Closed-form bounds for a 16-site piece of the square lattice in the Hubbard model

The sites, with one orbital each, lie on a square grid:

 1   2   3
 4   5   6   7
     8   9  10
        11  12  13
        14  15  16

The 22 nearest-neighbour bonds are 1–2–3, 4–5–6–7, 8–9–10, 11–12–13, 14–15–16, 1–4, 2–5, 3–6, 5–8, 6–9, 7–10, 9–11, 10–12, 11–14, 12–15 and 13–16. The Hamiltonian is H = −t Σ hᵢⱼ + U Σ nᵢ↑nᵢ↓, where hᵢⱼ = Σσ (c†ᵢσ cⱼσ + h.c.) hops along a bond. Here t = 1 and U = 2.4, so energies are in units of t.

We bracket E₀, the lowest energy of this finite lattice model with 16 electrons, from the bond graph and its spectrum. Working figures are rounded, while bounds come from interval arithmetic.

Bounds are rounded outwards (lower ones down, upper ones up), and working figures to the nearest. Gaps and percentages come from the printed bounds.

The graph is bipartite, with the eight sites 1, 3, 5, 7, 9, 12, 14 and 16 on one sublattice and eight on the other, so by Lieb's theorem the ground state has spin 0. Its adjacency matrix A has two zero eigenvalues, and the others are ±x, where y = x² solves y⁷ − 22y⁶ + 173y⁵ − 610y⁴ + 1033y³ − 856y² + 322y − 40 = 0. So x = 3.0219, 2.5273, 1.8013, 1.1765, 0.9234, 0.8748 and 0.4837. Dropping the repulsion gives E₀ ≥ −2Σx ≥ −21.618.

At half filling the repulsion equals 1.2Σ(nᵢ − 1)². Give each site all of its repulsion and half of each hop. Its d neighbours act as one orbital with hopping √d/2, so that star's lowest energy is 0.6 − √(0.36 + d). With eight of degree 2, four of degree 3 and four of degree 4, E₀ ≥ −8×0.9363 − 4×1.2331 − 4×1.4881 = −18.3752.

Langer and Mattis's bound splits H − 9.6 by spin, into two copies of Tσ + 0.6Σsᵢ(nᵢσ − ½), where Tσ is one spin's hopping and sᵢ = 2nᵢ,−σ − 1 = ±1 is conserved. With s the diagonal matrix of those signs, each is at least −½tr√(A² + 0.36 − 0.6(As + sA)). Changing sign on one sublattice reverses only the last term, so by concavity it can be dropped:
E₀ ≥ 9.6 − tr√(A² + 0.36) ≈ 9.6 − 2(3.0809 + 2.5975 + 1.8986 + 1.3207 + 1.1012 + 1.0608 + 0.7707) − 2×0.6 = −15.2608, and the certified bound is E₀ ≥ −15.261.

Counting closed walks avoids the eigenvalues. From tr A² = 44, Jensen's inequality gives E₀ ≥ 9.6 − 16√(11/4 + 0.36) ≥ −18.617. The graph has 22 bonds, 44 two-bond paths, 86 three-bond paths, 20 three-armed stars, seven 4-cycles, 32 tailed 4-cycles and six 6-cycles, so tr A⁴ = 2×22 + 4×44 + 8×7 = 276 and tr A⁶ = 2×22 + 12×44 + 6×86 + 12×20 + 48×7 + 12×32 + 12×6 = 2120. The Gauss rule with these moments of y = x² has nodes at the roots of 155y² − 1361y + 1069, 0.872 and 7.909, with weights 11.730 and 4.270. It can only overestimate √(y + 0.36), whose fourth derivative is negative, so E₀ ≥ −15.699, which recovers 87% of the 3.356 that Jensen lost.

For upper bounds, let the two spins fill the negative levels of −A with opposite staggered potentials ±Δ. At Δ = 0.6, with ω = √(x² + Δ²), each eigenvalue ±x contributes −x²/ω to the hopping energy and Δ/ω to the total staggered moment.

x | eigenvalues | ω | x²/ω | Δ/ω
3.0219 | 2 | 3.0809 | 2.9640 | 0.1947
2.5273 | 2 | 2.5975 | 2.4590 | 0.2310
1.8013 | 2 | 1.8986 | 1.7090 | 0.3160
1.1765 | 2 | 1.3207 | 1.0480 | 0.4543
0.9234 | 2 | 1.1012 | 0.7743 | 0.5449
0.8748 | 2 | 1.0608 | 0.7214 | 0.5656
0.4837 | 2 | 0.7707 | 0.3036 | 0.7785
0.0000 | 2 | 0.6000 | 0.0000 | 1.0000

The hopping energy is −19.9586, and the moment per site is m = 0.51063. Each site's double occupancy is (1 − mᵢ²)/4, and uneven moments only lower the total, so this spin-density wave's repulsion is at most 9.6(1 − m²) ≈ 7.0969, and E₀ ≤ −12.861. A self-consistent unrestricted determinant reaches −12.878, with |n↑ − n↓| = 0.59 (4, 13), 0.58 (1, 16), 0.56 (8), 0.55 (7), 0.53 (3, 14, 15), 0.52 (2), 0.49 (11, 12), 0.48 (5, 10), 0.46 (9) and 0.44 (6) on the sites in brackets.

A product of singlets puts the two-electron ground state on 1–4, 2–3, 5–8, 6–9, 7–10, 11–14, 12–15 and 13–16 (1.2 − √5.44 = −1.1324 each). The other 14 bonds average to zero, so E₀ ≤ −9.059.

With the unrestricted determinant, −15.261 ≤ E₀ ≤ −12.878, a gap of 19% of that state's binding energy from separate sites. Redoing the closed-form constructions at other U gives:

U | E₀ ≥ | ≤ spin-density wave | ≤ product of singlets | gap to the best of these
0.5 | −19.968 | −19.656 | −14.124 | 1.6%
1 | −18.509 | −17.721 | −12.492 | 4.4%
2 | −16.081 | −14.102 | −9.888 | 14%
4 | −12.612 | −9.274 | −6.627 | 36%
8 | −8.605 | −5.225 | −3.777 | 65%
16 | −5.060 | −2.713 | −1.969 | 87%